Bounds on LiH₄⁵⁺ (centred square, R = 1 bohr) carried over from other molecules

Two electrons move in the continuum around fixed nuclei: H(1), H(2), H(3) and H(4) go round a square, at a distance R from Li at its centre, where R = 1. In atomic units Ĥ = h₁ + h₂ + 1/r₁₂, with h = −∇²/2 − 3/r_Li − 1/r_H(1) − 1/r_H(2) − 1/r_H(3) − 1/r_H(4). Energies omit the nuclear repulsion, 4·3/1 + 4·1/1.4142 + 2·1/2 ≈ 15.828. The point group is D4h, with Li at (0, 0, 0) and H(1) at (1.00, 0, 0) and the others placed by symmetry. How well do certified results for other charges and sizes bound the energy E of its lowest singlet and triplet, with no new integral?

Bounds are rounded outwards (lower ones down, upper ones up), with L/κ and its weighted sum rounded down and the cost of missing charge up. Percentages come from the printed numbers.

Let another molecule have the certified lower bound L, and fit on some of these centres when enlarged κ times. Scaling gives κT − ΣZ/r + 1/r₁₂ ≥ L/κ with its charges Z, where T is the kinetic energy. Averaging over equivalent placings shares those charges out. From a library of solved molecules of comparable charge and size, a linear program picks some, with weights w that use no more repulsion than Ĥ has (Σw ≤ 1), and leave a share t = 1 − Σwκ ≥ 0 of T. If charges totalling z are missing once w is rounded down, they and tT are bounded like a hydrogenic atom, which costs z²/t for singlets and 5z²/(8t) for triplets. Then E is at least Σ wL/κ less that cost. Each row names a molecule, its charges and the centres that it is put on, and κ is the first two centres' distance here over that in the molecule (rounded up if irrational).

singlets of diatomics | L | κ | Z at Li | Z at H(1) | L/κ | w
Li₂⁴⁺ (3, 3) on Li, H(1) | −13.512 | 1/1.25 = 0.8 | 3 | 0.75 | −16.890 | 0.689
Be₂⁶⁺ (4, 4) on Li, H(1) | −26.344 | 1/0.8 = 1.25 | 4 | 1 | −21.076 | 0.149
B₂⁸⁺ (5, 5) on H(1), H(3) | −32.327 | 2/1.25 = 1.6 | 0 | 2.5 | −20.205 | 0.105
CB⁹⁺ (6, 5) on Li, H(1) | −51.191 | 1/0.6 = 5/3 | 6 | 1.25 | −30.715 | 0.055
weighted sum |  | 59827/60000 | 2.993 | 0.997 | −18.5884 | 0.998

With z = 0.007 + 4·0.003 and t = 173/60000, E ≥ −18.5884 − 0.1253 = −18.7137.

singlets of up to three centres | L | κ | Z at Li | Z at H(1) | L/κ | w
LiHe₂⁵⁺ (2, 3, 2) on H(1), Li, H(3) | −15.426 | 1/1 = 1 | 3 | 1 | −15.426 | 1
weighted sum |  | 1 | 3 | 1 | −15.4260 | 1

No charge is missing, so E ≥ −15.4260.

singlets of up to five centres | L | κ | Z at Li | Z at H(1) | L/κ | w
BHe₂⁷⁺ (2, 5, 2) on H(1), Li, H(3) | −37.866 | 1/0.5 = 2 | 5 | 1 | −18.933 | 0.06
He₅⁸⁺ (2, 2, 2, 2, 2) on Li, H(1), H(2), H(3), H(4) | −15.761 | 1/1.25 = 0.8 | 2 | 2 | −19.702 | 0.106
BeH₄⁶⁺ (4, 1, 1, 1, 1) on Li, H(1), H(2), H(3), H(4) | −23.591 | 1/0.8 = 1.25 | 4 | 1 | −18.873 | 0.409
HeH₃³⁺ (2, 1, 1, 1) on Li, H(1), H(3), H(2) | −6.931 | 1/1.5 = 2/3 | 2 | 0.75 | −10.397 | 0.424
weighted sum |  | 59923/60000 | 2.996 | 0.999 | −15.3518 | 0.999

With z = 0.004 + 4·0.001 and t = 77/60000, E ≥ −15.3518 − 0.0499 = −15.4017. From above, the library's best singlet trial function for this shape, that of BeH₄⁶⁺ (4, 1, 1, 1, 1) on Li, H(1), H(2), H(3), H(4), with κ = 1.25, has T ≤ 14.084, 1/r₁₂ ≤ 2.240 and Σ1/r ≥ 7.479 at Li and 2.499 at H(1)/H(2)/H(3)/H(4), so E ≤ 14.084/1.25² + (2.240 − 3·7.479 − 4·2.499)/1.25 ≤ −15.140.

triplets of diatomics | L | κ | Z at Li | Z at H(1) | L/κ | w
LiHe³⁺ (3, 2) on Li, H(1) | −9.062 | 1/1.5 = 2/3 | 3 | 0.5 | −13.593 | 0.637
BeLi⁵⁺ (4, 3) on Li, H(1) | −19.152 | 1/0.8 = 1.25 | 4 | 0.75 | −15.322 | 0.044
CB⁹⁺ (6, 5) on Li, H(1) | −46.157 | 1/0.6 = 5/3 | 6 | 1.25 | −27.695 | 0.151
CB⁹⁺ (6, 5) on H(1), H(3) | −38.546 | 2/1.25 = 1.6 | 0 | 2.75 | −24.092 | 0.166
weighted sum |  | 7477/7500 | 2.993 | 0.99675 | −17.5142 | 0.998

With z = 0.007 + 4·0.00325 and t = 23/7500, E ≥ −17.5142 − 0.0816 = −17.5958.

triplets of up to four centres | L | κ | Z at Li | Z at H(1) | L/κ | w
HeH₃³⁺ (2, 1, 1, 1) on Li, H(1), H(3), H(2) | −5.881 | 1/1.5 = 2/3 | 2 | 0.75 | −8.822 | 2/3
He₄⁶⁺ (2, 2, 2, 2) on Li, H(1), H(3), H(2) | −11.869 | 1/1.25 = 0.8 | 2 | 1.5 | −14.837 | 1/3
weighted sum |  | 32/45 | 2 | 1 | −10.8270 | 1

With z = 1 and t = 13/45, E ≥ −10.8270 − 2.1635 = −12.9905.

triplets of up to five centres | L | κ | Z at Li | Z at H(1) | L/κ | w
H₅³⁺ (1, 1, 1, 1, 1) on Li, H(1), H(2), H(3), H(4) | −4.008 | 1/2 = 0.5 | 1 | 1 | −8.016 | 1/3
BeH₄⁶⁺ (4, 1, 1, 1, 1) on Li, H(1), H(2), H(3), H(4) | −18.201 | 1/0.8 = 1.25 | 4 | 1 | −14.561 | 2/3
weighted sum |  | 1 | 3 | 1 | −12.3794 | 1

No charge is missing, so E ≥ −12.3794. From above, the library's best triplet trial function for this shape, that of BeH₄⁶⁺ (4, 1, 1, 1, 1) on Li, H(1), H(2), H(3), H(4), with κ = 1.25, has T ≤ 11.310, 1/r₁₂ ≤ 1.094 and Σ1/r ≥ 5.238 at Li and 2.411 at H(1)/H(2)/H(3)/H(4), so E ≤ 11.310/1.25² + (1.094 − 3·5.238 − 4·2.411)/1.25 ≤ −12.172.

Solving this system directly shows the losses. In brackets is each bound's distance from the direct upper bound, relative to the ionization energy (the ion's ground energy, from a separate trial function, less this level's upper bound: −8.487 + 15.206 = 6.719 for ¹A₁g, −8.487 + 12.209 = 3.722 for ³Eu):

spin | direct enclosure | direct, without electron repulsion | carried lower bounds | carried upper bound
singlet | [−15.2063610, −15.2063504] | −16.976 (26%) | −18.7137 (52%), −15.4260 (3.3%), −15.4017 (2.9%) | −15.140 (0.99%)
triplet | [−12.2097547, −12.2097220] | −13.103 (24%) | −17.5958 (145%), −12.9905 (21%), −12.3794 (4.6%) | −12.172 (1.0%)

The carried bounds alone put the triplet at least 2.7606 above the singlet.